Is the CCSD density matrix that of any state? HCNH⁻ with C–N at 2.2 Å, (6e, 6o)

The model geometry is planar Cs, with these bond lengths in Å: C–N 1.30; C–H1 1.18; N–H2 1.05. Angles: H1–C–N 111°, H2–N–C 113°. Dihedral: H1–C–N–H2 0°. From there C–N is set to 2.2 Å, the pieces moving rigidly. H is the Coulomb Hamiltonian of 6 electrons in the 6 natural orbitals of a ¹A′ CASSCF/cc-pVDZ solution, with 5 inner orbitals (5 a′) kept full. This finite model is defined by its integrals in double precision, and its lower bounds say nothing about the continuum.

Orbitals (Cs labels; main atomic weights):
1 (a′): σ(N–H2); N 2p 56%, H2 1s 41%
2 (a′): σ(C–N); N 2p 61%, C 2p 35%
3 (a″): π(C–N); N 2p 57%, C 2p 41%
4 (a″): π*(C–N); C 2p 56%, N 2p 43%
5 (a′): σ*(C–N); C 2p 58%, N 2p 32%
6 (a′): σ*(N–H2); H2 1s 54%, N 2p 34%

The determinant Φ with occupations |222000⟩ lies at −93.0771 hartree. E is H's lowest singlet eigenvalue, in millihartree (mEh) from there, and −E will be called the correlation energy. Which positivity conditions do the CCSD moments break, and does that take the CCSD energy below E?

Energy bounds are rounded outwards (lower ones down, upper ones up), and the Hartree–Fock, MP2, CCSD and CCSD(T) energies towards E. The bounds' gaps, and the percentages that follow, come from the printed numbers.

⟨H⟩ is linear in the one- and two-electron density matrices (the moments), so its minimum under conditions that every state obeys is a lower bound, here certified in interval arithmetic. The minimizing moments are called the optimum. With annihilators a, occupations n = a†a and their total N, ⟨B†B⟩ ≥ 0 for any linear combination B of monomials aa (D), a†a† (Q) or a†a (G). For aaa (T1) or a†aa (T2), the three-electron terms cancel in ⟨B†B + BB†⟩ ≥ 0. The moments are spin-invariant, and obey the sum rules ⟨X(N − 6)⟩ = ⟨XS_z⟩ = 0 for X = 1 or a†a.

Full CI (95 ¹A′ functions) gives a state Ψ with the leading weights |222000⟩ 0.700, |220200⟩ 0.180, |211110⟩ 0.045, |202020⟩ 0.034, |200220⟩ 0.019, |022002⟩ 0.0079. Ψ proves E ≤ −211.86 and is numerically exact, so a lower bound's gap to that is its own slack. MP2, CCSD (iterated from the CISD amplitudes) and CCSD(T) are floating-point values for the same H, on the restricted Hartree–Fock solution that Φ relaxes to. Its HOMO–LUMO gap is 0.39 hartree. In mEh from Φ, it lies at −35.54, MP2 at −90.37, CCSD at −198.38 and CCSD(T) at −281.89.

The CCSD moments are symmetrized matrix elements between its left (Λ) and right states. They obey the sum rules and give its energy, but since the two states differ, squares need not be positive. Like the optima, they are uncertified. In this selection, n with no arrow counts both spins, and S is an orbital's spin.
rounded mean of | Ψ | CCSD | DQG+T1+T2 | DQG
n₁ | 1.969 | 1.970 | 1.969 | 1.965
n₂ | 1.838 | 1.852 | 1.821 | 1.817
n₃ | 1.542 | 1.825 | 1.565 | 1.571
n₄ | 0.458 | 0.176 | 0.435 | 0.430
n₅ | 0.162 | 0.147 | 0.179 | 0.182
n₆ | 0.031 | 0.030 | 0.031 | 0.036
a†₄↑a†₄↓a₃↓a₃↑ | −0.387 | −0.260 | −0.372 | −0.387
a†₅↑a†₅↓a₂↓a₂↑ | −0.218 | −0.194 | −0.223 | −0.240
a†₆↑a†₆↓a₁↓a₁↑ | −0.106 | −0.105 | −0.106 | −0.116
S₂·S₃ | −0.033 | −0.059 | −0.035 | −0.029
S₂·S₅ | −0.007 | −0.013 | −0.008 | −0.026

An eigenvalue is the least value of a condition's mean square over B with coefficients of norm 1. For the CCSD moments:
condition | eigenvalue | its operator B
D | −0.024 | 0.89 a₄↓a₄↑ + 0.25 a₄↓a₃↑ − 0.25 a₄↑a₃↓ + 0.20 a₃↓a₃↑ − 0.19 a₅↓a₅↑ + …
Q | −0.025 | 0.87 a†₃↑a†₃↓ − 0.25 a†₃↑a†₄↓ + 0.25 a†₃↓a†₄↑ − 0.25 a†₂↑a†₂↓ + 0.19 a†₄↑a†₄↓ + …
G | −0.065 | 0.54 a†₃↑a₄↑ + 0.54 a†₃↓a₄↓ + 0.41 a†₂↑a₅↑ + 0.41 a†₂↓a₅↓ + 0.14 n₄↑ + …
T1 | −0.051 | 0.60 a₅↑a₄↑a₃↓ − 0.41 a₅↑a₄↓a₃↑ + 0.39 a₅↑a₃↓a₃↑ − 0.39 a₄↓a₄↑a₂↑ + 0.22 a₄↓a₃↑a₂↑ + …
T2 | −0.099 | 0.41 a†₃↓a₄↓a₃↑ + 0.39 a†₂↓a₅↓a₃↑ + 0.36 n₄↑a₃↑ + 0.31 a†₂↑a₅↑a₃↑ + 0.30 n₄↓a₃↑ + …

CCSD violates D, for example on orbitals 3 [π(C–N)] and 4 [π*(C–N)]. Take B₁ = a₃↓a₃↑ and B₂ = a₄↓a₄↑.
rounded mean of | Ψ | CCSD
B₁†B₁ = n₃↑n₃↓ | 0.747 | 0.882
B₂†B₂ = n₄↑n₄↓ | 0.205 | 0.058
B₁†B₂ = a†₃↑a†₃↓a₄↓a₄↑ | −0.387 | −0.260
In the last column the cross term's size exceeds the Cauchy–Schwarz limit √(0.882×0.058) = 0.226. For B = B₁ + 3B₂, ⟨B†B⟩ = 0.882 + 9×0.058 − 6×0.260 = −0.156, against 0.270 in Ψ.

CCSD violates Q, for example on orbitals 3 [π(C–N)] and 4 [π*(C–N)]. Take B₁ = a†₄↑a†₄↓ and B₂ = a†₃↑a†₃↓.
rounded mean of | Ψ | CCSD
B₁†B₁ = (1−n₄↑)(1−n₄↓) = 1 − n₄↑ − n₄↓ + n₄↑n₄↓ | 0.747 | 0.882
B₂†B₂ = (1−n₃↑)(1−n₃↓) = 1 − n₃↑ − n₃↓ + n₃↑n₃↓ | 0.205 | 0.057
B₁†B₂ = a₄↓a₄↑a†₃↑a†₃↓ = a†₃↑a†₃↓a₄↓a₄↑ | −0.387 | −0.260
In the last column the cross term's size exceeds the Cauchy–Schwarz limit √(0.882×0.057) = 0.224. For B = B₁ + 3B₂, ⟨B†B⟩ = 0.882 + 9×0.057 − 6×0.260 = −0.165, against 0.270 in Ψ.

CCSD violates G, for example on orbitals 2 [σ(C–N)], 3 [π(C–N)], 4 [π*(C–N)] and 5 [σ*(C–N)]. Take B₁ = a†₃↑a₄↑ and B₂ = a†₂↑a₅↑.
rounded mean of | Ψ | CCSD
B₁†B₁ = (1−n₃↑)n₄↑ = n₄↑ − n₃↑n₄↑ | 0.218 | 0.072
B₂†B₂ = (1−n₂↑)n₅↑ = n₅↑ − n₂↑n₅↑ | 0.070 | 0.059
B₁†B₂ = a†₄↑a₃↑a†₂↑a₅↑ = −a†₂↑a†₄↑a₅↑a₃↑ | −0.070 | −0.078
In the last column the cross term's size exceeds the Cauchy–Schwarz limit √(0.072×0.059) = 0.065. For B = B₁ + B₂, ⟨B†B⟩ = 0.072 + 0.059 − 2×0.078 = −0.025, against 0.148 in Ψ.

CCSD violates T1, for example on orbitals 2 [σ(C–N)], 3 [π(C–N)], 4 [π*(C–N)] and 5 [σ*(C–N)]. Take B₁ = a₄↓a₄↑a₂↑ and B₂ = a₅↑a₄↓a₃↑ (braces are anticommutators).
rounded mean of | Ψ | CCSD
{B₁†, B₁} = n₂↑n₄↑n₄↓ + (1−n₂↑)(1−n₄↑)(1−n₄↓) = 1 − n₂↑ − n₄↑ − n₄↓ + n₂↑n₄↑ + n₂↑n₄↓ + n₄↑n₄↓ | 0.220 | 0.092
{B₂†, B₂} = n₃↑n₄↓n₅↑ + (1−n₃↑)(1−n₄↓)(1−n₅↑) | 0.026 | 0.044
{B₁†, B₂} = −[n₄↓ + (1−n₄↓)]a†₂↑a†₄↑a₅↑a₃↑ = −a†₂↑a†₄↑a₅↑a₃↑ | −0.070 | −0.078
In the last column the cross term's size exceeds the Cauchy–Schwarz limit √(0.092×0.044) = 0.064. For B = B₁ + B₂, ⟨B†B + BB†⟩ = 0.092 + 0.044 − 2×0.078 = −0.020, against 0.106 in Ψ.

CCSD violates T2, for example on orbitals 2 [σ(C–N)], 3 [π(C–N)], 4 [π*(C–N)] and 5 [σ*(C–N)]. Take B₁ = a†₂↓a₅↓a₃↑ and B₂ = a†₃↓a₄↓a₃↑.
rounded mean of | Ψ | CCSD
{B₁†, B₁} = (1−n₂↓)n₃↑n₅↓ + n₂↓(1−n₃↑)(1−n₅↓) = n₂↓ − n₂↓n₃↑ − n₂↓n₅↓ + n₃↑n₅↓ | 0.222 | 0.083
{B₂†, B₂} = n₃↑(1−n₃↓)n₄↓ + (1−n₃↑)n₃↓(1−n₄↓) | 0.027 | 0.035
{B₁†, B₂} = −[n₃↑ + (1−n₃↑)]a†₃↓a†₅↓a₄↓a₂↓ = −a†₃↓a†₅↓a₄↓a₂↓ | −0.070 | −0.078
In the last column the cross term's size exceeds the Cauchy–Schwarz limit √(0.083×0.035) = 0.054. For B = B₁ + B₂, ⟨B†B + BB†⟩ = 0.083 + 0.035 − 2×0.078 = −0.038, against 0.109 in Ψ.

The lower bounds L are:
conditions | L | gap over −E | seconds
DQ | −907.87 | 329% | 0.04
DQG | −226.58 | 6.9% | 0.06
DQG+T1 | −219.07 | 3.4% | 0.1
DQG+T1+T2 | −214.61 | 1.3% | 0.6
Each comes with an identity ⟨H⟩ − L = a sum of squares, which holds for any moments that obey the sum rules. Split by condition, the certificates found give, in mEh:
certificate | moments | D | Q | G | T1 | T2 | rounding | ⟨H⟩ − L
DQ | Ψ | 420.51 | 275.48 | – | – | – | 0.02 | 696.01
DQ | CCSD | 433.13 | 276.36 | – | – | – | 0.00 | 709.49
DQG | Ψ | 1.54 | 1.27 | 11.89 | – | – | 0.02 | 14.72
DQG | CCSD | 1.28 | 2.01 | 24.92 | – | – | −0.01 | 28.20
DQG+T1 | Ψ | 0.59 | 0.92 | 4.68 | 1.01 | – | 0.01 | 7.21
DQG+T1 | CCSD | 0.90 | 3.20 | 17.48 | −0.88 | – | −0.01 | 20.69
DQG+T1+T2 | Ψ | 0.07 | 0.11 | 0.96 | 0.02 | 1.58 | 0.01 | 2.75
DQG+T1+T2 | CCSD | 1.02 | 1.36 | 6.17 | 0.33 | 7.36 | −0.01 | 16.23

CCSD is at least 13.48 mEh above E (about 6.4% of −E), although no state has its moments. DQG already shows that CCSD(T) is below E, and DQG+T1+T2 puts it at least 67.28 mEh below (about 32% of −E). MP2 is at least 121.49 mEh above E (about 57% of −E).